TM gap above band 6 of a hexagonal photonic crystal of round rods, with plane group p6mm

Light in the plane of an infinite crystal obeys −∇²E = (2πν)² εE, for the field perpendicular to the plane, where ν is 1 over the vacuum wavelength. The cell is spanned by two unit vectors 120° apart. With centres in fractional coordinates, ε = 9 in a disc of radius 0.27 centred at (0, 0); and ε = 1 elsewhere. Bound max ν₆(k) and min ν₇(k) over the Brillouin zone.

Bounds, including that on |k|, are rounded outwards (lower ones down, upper ones up). So are the percentages that bound gap/midgap, which come from the printed bounds on ν.

Wave vectors are listed in the reciprocal basis, so exp(2πi G·r) is periodic for integers G = (h, j), and |G|² = (4/3)[h² + hj + j²]. The discs fill f = π×0.27²/(√3/2) ≈ 0.2645 of the cell. So ε has mean 3.116 and Fourier coefficients 8 × f F S, where F = 2J₁(x)/x at x = 2π|G| × radius, and S is the mean of exp(−2πi G·r) over the centres. These are the first few, with each entry calculated from unrounded values:

G | G² | x | F | S | coefficient
(1, 0) | 4/3 | 1.96 | 0.591 | 1 | 1.251
(1, 1) | 4 | 3.39 | 0.107 | 1 | 0.227
(2, 0) | 16/3 | 3.92 | −0.017 | 1 | −0.037
(2, 1) | 28/3 | 5.18 | −0.132 | 1 | −0.280
(3, 0) | 12 | 5.88 | −0.102 | 1 | −0.215
(2, 2) | 16 | 6.79 | −0.020 | 1 | −0.043
(3, 1) | 52/3 | 7.06 | 0.004 | 1 | 0.008

Write [g] for a function's matrix in the kept plane waves. Ritz's method, with [ε], gives upper bounds. By Cauchy–Schwarz, multiplication by a positive g is at least the operator that is [1/g]⁻¹ on those waves and 0 on the rest. Apply that to g = c − ε, with a constant c > 9. The omitted waves then decouple and see ε = c. So replacing [ε] by c − [1/g]⁻¹ gives lower bounds, so long as each omitted wave has |k + G|² ≥ cν².

Symmetry and time reversal leave 1/12 of the zone, a triangle with corners Γ = (0, 0), M = (1/2, 0) and K = (1/3, 1/3). There |k| ≤ 0.667, so c = (least omitted |G| − 0.667)²/1.01², rounded down, serves up to ν = 1.01. Where a coarse search puts the edges:

waves | next G² | c | ν₆ at M | ν₇ at M | time
13 | 16/3 | 2.64 | ≤ 0.880, no lower bound | ≤ 1.055, no lower bound | 4 ms
43 | 52/3 | 11.9 | [0.742, 0.786] | [0.828, 0.844] | 9 ms
121 | 48 | 38.4 | [0.7757, 0.7800] | [0.83957, 0.84034] | 29 ms
349 | 388/3 | 112 | [0.77864, 0.77940] | [0.84008, 0.84021] | 0.4 s

With 349 waves, the symmetry points and corners have:

k | vacuum ν² | ν₆ | ν₇
Γ | 0, 4/3 (×6) | [0.714, 0.715] | [0.939, 0.941]
M | 1/3 (×2), 1 (×2), 7/3 (×4) | [0.778, 0.780] | [0.840, 0.841]
K | 4/9 (×3), 16/9 (×3), 28/9 (×6) | [0.776, 0.778] | [0.900, 0.901]

The quadratic form is convex in k. So on a triangle, the top Ritz value in the centre's six lowest states is greatest at a corner, and bounds ν₆ from above. Five triangles give ν₆ ≤ 0.8020:

corners | its ν there
Γ, (1/4, 0), (1/6, 1/6) | 0.7343, 0.7331, 0.7449
(1/6, 1/6), (1/3, 1/12), (1/4, 1/4) | 0.7438, 0.7553, 0.7735
(1/4, 0), M, (1/6, 1/6) | 0.7338, 0.8020, 0.7457
(1/4, 1/4), (1/3, 1/12), K | 0.7692, 0.7687, 0.7978
(1/3, 1/12), M, K | 0.7697, 0.7869, 0.7947

For ν₇, take the lower-bound form, replace it by its tangent in k at the centre, and add a large penalty, of rank six, on its own six lowest states there. The least eigenvalue is then at most ν₇², and concave in k, so it's least at a corner. Five triangles give ν₇ ≥ 0.8166:

corners | its ν there
Γ, (1/4, 0), (1/6, 1/6) | 0.9216, 0.9188, 0.9091
(1/6, 1/6), (1/3, 1/12), K | 0.9002, 0.8702, 0.8525
(1/4, 0), (1/3, 1/12), (1/6, 1/6) | 0.9188, 0.8720, 0.9132
(1/4, 0), M, (1/3, 1/12) | 0.9133, 0.8166, 0.8745
(1/3, 1/12), M, K | 0.8593, 0.8244, 0.8709

Now bisect the worst cell repeatedly, each half keeping its parent's bound if that is better.

triangles | max ν₆ ≤ | min ν₇ ≥ | gap/midgap ≥ | time
1 + 1 | 0.8373 | 0.8041 | not proved | 0.1 s
5 + 5 | 0.8020 | 0.8166 | 1.8% | 0.6 s
20 + 20 | 0.7820 | 0.8398 | 7.1% | 2.7 s
80 + 80 | 0.7795 | 0.8400 | 7.4% | 11 s

So 0.7795 < ν < 0.8400 has no TM mode. Conversely ν₆ ≥ 0.77864 at M and ν₇ ≤ 0.84021 there too, which encloses both edges and limits the ratio to 7.7%. Before rounding, the cutoff's uncertainty in those two levels makes up nearly all of the enclosures' combined width. Those two Ritz states hold 91% and 48% of their electric energy where ε = 9.

With 151 waves and other sizes:

radius | max ν₆ | min ν₇
0.225 | [0.887, 0.896] | [0.888, 0.896]
0.255 | [0.809, 0.816] | [0.842, 0.844]
0.285 | [0.743, 0.749] | [0.831, 0.834]
0.315 | [0.689, 0.694] | [0.799, 0.803]

Raising ε anywhere lowers every frequency, so 0.816 < ν < 0.831 stays free of TM modes even if each radius errs independently by up to 0.015.